Bounds on the spread of a π₁ hole in cyclopentadienethione

Cyclopentadienethione, C₅H₄S, is the planar ring C(S)–CH–CH–CH–CH, numbered 1 to 5 in that order, with S6 on C1. The ring atoms lie on a circle in the yz plane, with z pointing from its centre to C1 and numbers increasing from +z towards +y, and outside bonds are radial. Its bonds, and their symmetric copies, are C1–C2 = 1.48, C2–C3 = 1.36, C3–C4 = 1.48, C1–S6 = 1.63 and C–H = 1.09 Å. Ĥ is the Coulomb Hamiltonian of 6 π electrons (44 more are frozen) in 6 orbitals: π₁² π₂² π₃² of Hartree–Fock (RHF) in cc-pVDZ, and the 3 virtual π combinations closest to the STO-3G space. Its rounded integrals define a finite-basis problem, not the continuum one. Energies are in eV, with totals counted from E(RHF) = −589.152 Eh. The Fock levels are π₁ −14.12 (23% on C1), π₂ −10.16 (51% on S6), π₃ −9.01 (33% each on C2 and C5), π₄ 1.83 (33% on S6), π₅ 8.98 (35% on C1) and π₆ 9.28 (33% each on C3 and C4). Percentages are uncertified weights of orbitals on atoms and, below, of vectors in excitations i → a of the RHF determinant (only the largest are listed).

ψ is the lowest of 95 ¹A₁ states (in C₂v). An electron is suddenly removed from π₁. Bound the probability F(t) that the ion is left less than t above ψ, from k Lanczos steps on the normalized hole state. Their diagonal and off-diagonal elements a_k and b_k are fixed by its first 2k energy moments (ψ comes from an untimed, verified diagonalization). Bounds are rounded outwards. Widths are taken from the printed bounds; other table entries, intermediate steps and diagnostics use unrounded values.

The π₁ spin orbital has occupation 0.9743, and its hole spreads over 108 ²B₁ states with mean a₁ = 14.499, against Koopmans' 14.12. The variance, b₁² = 2.423², is 24% π₁ π₂ → π₄, 19% π₃² → π₅ and 19% π₂² → π₄. By Cantelli, F(10) ≤ 2.423²/(2.423² + 4.499²) ≈ 0.225 and F(22) ≥ 7.501²/(2.423² + 7.501²) ≈ 0.905.

With a₂ = 21.275 and b₂ = 6.232, the orthonormal polynomials at t = 16 are p₁ = 1.501/2.423 = 0.6195 and p₂ = (−5.275×0.6195 − 2.423)/6.232 = −0.9132. So a line at 16 can hold at most 1/(1 + 0.6195² + 0.9132²) ≈ 0.451. It does so when the Lanczos matrix is extended to 3×3 with the diagonal element 16 − 6.232×0.6195/(−0.9132) ≈ 20.2, which gives the rounded weights 0.5292 at 12.7, 0.4510 at 16 and 0.0198 at 27.3. By the Chebyshev–Markov–Stieltjes inequalities, its weight below t, without and with that line, encloses the true one: F(16) is in [0.529, 0.981]. No gap is needed.

The chain goes on with (a, b) = (26.4, 8.2), (33.9, 10.2), …, and 32 steps take 7 ms. The table bounds F(t), and its last row the most that any cell of a fine partition of the energy axis can hold:
t | k = 1 | k = 2 | k = 4 | k = 8 | k = 16 | k = 32
10 | [0, 0.225] | [0, 0.076] | [0, 0.010] | [0, 0.001] | [0, 0.001] | [0, 0.001]
12 | [0, 0.485] | [0, 0.297] | [0, 0.129] | [0, 0.033] | [0, 0.004] | [0, 0.001]
13 | [0, 0.724] | [0, 0.638] | [0, 0.609] | [0, 0.596] | [0.171, 0.485] | [0.434, 0.435]
14 | [0, 0.960] | [0.004, 0.945] | [0.208, 0.836] | [0.403, 0.738] | [0.442, 0.711] | [0.703, 0.704]
15 | [0.040, 1] | [0.256, 0.972] | [0.484, 0.898] | [0.534, 0.853] | [0.666, 0.742] | [0.703, 0.704]
16 | [0.277, 1] | [0.529, 0.981] | [0.608, 0.954] | [0.639, 0.932] | [0.696, 0.851] | [0.703, 0.704]
18 | [0.676, 1] | [0.765, 0.993] | [0.790, 0.988] | [0.843, 0.981] | [0.912, 0.963] | [0.931, 0.932]
22 | [0.905, 1] | [0.905, 1] | [0.952, 0.995] | [0.965, 0.991] | [0.973, 0.987] | [0.982, 0.985]
any one line | ≤ 1 | ≤ 0.95 | ≤ 0.77 | ≤ 0.62 | ≤ 0.47 | ≤ 0.44

Diagonalization (uncertified) finds the main lines 0.43 at 12.83 (40% π₁ hole), 0.27 at 13.95 (36% π₃² → π₄), 0.21 at 16.28 (58% π₂² → π₄) and 0.036 at 18.50 (38% π₂ π₃ → π₆). At k = 16, the moments prove that no state of the ion holds half of the π₁ hole, so the orbital picture fails for it.

For each hole, the same bounds on F at a window's two ends bound the weight in it:
hole | occupation | a₁ | b₁ | k | heaviest Ritz line | window | weight in it
π₁ | 0.974 | 14.50 | 2.42 | 32 | 0.434 at 12.83 | 11 to 15 | [0.703, 0.704]
π₂ | 0.951 | 10.92 | 2.32 | 32 | 0.942 at 10.39 | 8 to 12 | [0.942, 0.943]
π₃ | 0.956 | 9.64 | 2.41 | 32 | 0.931 at 9.05 | 7 to 11 | [0.931, 0.932]